The saturation field of the spin-(½, 1) Heisenberg comb on a J₁–J₂ backbone

Each cell n ∈ ℤ has spins aₙ and bₙ of lengths ½ and 1 (ħ = 1), and

H = H₀ − h Sᶻ_total, with H₀ = Σₙ [−aₙ·aₙ₊₁ + 0.75 aₙ·bₙ + 2 aₙ·aₙ₊₂].

Bracket h_sat, the least h at which the polarized state is a ground state.

Bounds and percentage ranges are rounded outwards (lower ends down, upper ends up), but values after ≈ are rounded to the nearest. Excesses come from the printed numbers.

The polarized state has ⟨H₀⟩ = −1/4 + 0.75 × 1/2 + 2 × 1/4 = 0.625 per cell. A magnon (one spin lowered by a step) of momentum k costs an eigenvalue of h + T, where the Hermitian matrix T has

T_aa = −1.75 − cos k + 2 cos 2k, T_bb = −0.375, T_ab = 0.375√2.

With u = cos k, det(h + T) = h² + 4u²h − uh − 4.125h − 1.5u² + 0.375u + 1.125. This is h(h − 1.125) at k = 0 and h² + 0.875h − 0.75 at k = π. Over all k, the largest root in h occurs at cos k = 1/8. Below it a magnon lowers the energy, so h_sat ≥ h₁ = (67 + √3313)/32 ≈ 3.89246.

For each spin let ν = s − Sᶻ and β = S⁺/√(2s). Then, summing the quadratic form over sites, H = const + β†(h + T)β + V, with

V = Σₙ [−ν(aₙ)ν(aₙ₊₁) + 0.75 ν(aₙ)ν(bₙ) + 2 ν(aₙ)ν(aₙ₊₂) + (h − 0.375) ν(bₙ)(ν(bₙ) − 1)/2].

Magnons attract through ν(aₙ)ν(aₙ₊₁), so h₁ might not suffice.

N magnons that change H₀ by E prove h_sat ≥ −E/N. A site named twice is lowered twice. On Bloch sums of the magnon pairs a₁a₂, a₁a₄, a₁a₆ and b₁a₂ with momentum π, H₀ changes by [[−6.5, 2, 0, 0.375√2], [2, −3.5, 2, 0], [0, 2, −3.5, 0], [0.375√2, 0, 0, −2.125]], with lowest level at most −7.7561, so h_sat ≥ 3.8780, not yet above h₁. Each row below limits the span from the first magnon to the last, in sites ordered a₁, b₁, a₂, …, which cramps the larger N.

N | greatest span | states | momentum | mean span | h_sat ≥ | above h₁?
2 | 48 | 97 | π | 5.3 | 3.9893 | yes
3 | 24 | 600 | 0.55π | 14.6 | 3.8389 | no
4 | 12 | 644 | 0 | 10.1 | 3.1706 | no
5 | 8 | 404 | 0.32π | 7.3 | 1.9022 | no
6 | 6 | 144 | π | 4.9 | 1.2679 | no

The two magnons favour a₁a₂ (53%), a₁a₄ (24%) and a₁a₆ (11%), with the rest spread over other configurations.

From above, H is the sum of the translates of

K = −(1/2) (a₁·a₂ + a₂·a₃) + (3/8) (a₁·b₁ + a₂·b₂) + 2 a₁·a₃ − h[(1/3) (aᶻ₁ + aᶻ₂ + aᶻ₃) + (1/2) (bᶻ₁ + bᶻ₂)],

whose polarized state lies below all its states with 1, 2, 3 and 4 magnons beyond h ≈ 5.912, 3.639, 2.111 and 1.489 respectively (no larger number needs more than the highest of these), so h_sat ≤ 5.912. Longer runs of sites, and added terms that cancel between translates, give these upper bounds:

best cluster tried of each length | equal shares | best terms added | excess over 3.9893 | time
a₁…a₃ | 5.912 | 4.318 | 8.2% | 0.06 s
a₁…b₃ | 6.050 | 4.314 | 8.1% | 0.1 s
a₁…a₄ | 4.367 | 4.314 | 8.1% | 0.4 s

So 3.9893 ≤ h_sat ≤ 4.314, which exceeds h₁ by 2.4 to 10.9%. The lower bound comes from the row with N = 2 and greatest span 48, and the upper from the row a₁…b₃, by separate certificates that are not printed.

With coupling g on aₙ·aₙ₊₂, and 2, 3 and 4 magnons kept within spans of only 32, 16 and 10 sites, which can understate or hide their binding:

g | h₁ | reached at | from 2 to 4 magnons | best upper bound on a₁…a₄
0.5 | (11 + √97)/16 ≈ 1.3031 | cos k = 1/2 | 1.3108 (N = 2) | 1.4390
1 | (9 + 3√6)/8 ≈ 2.0436 | cos k = 1/4 | 2.1356 (N = 2) | 2.3643
3 | (74 + √4387)/24 ≈ 5.8431 | cos k = 1/12 | 5.9197 (N = 2) | 6.2939
4 | 7.8190 | cos k = 1/16 | 7.8759 (N = 2) | 8.2835
6 | 11.7955 | cos k = 1/24 | 11.8152 (N = 2) | 12.2727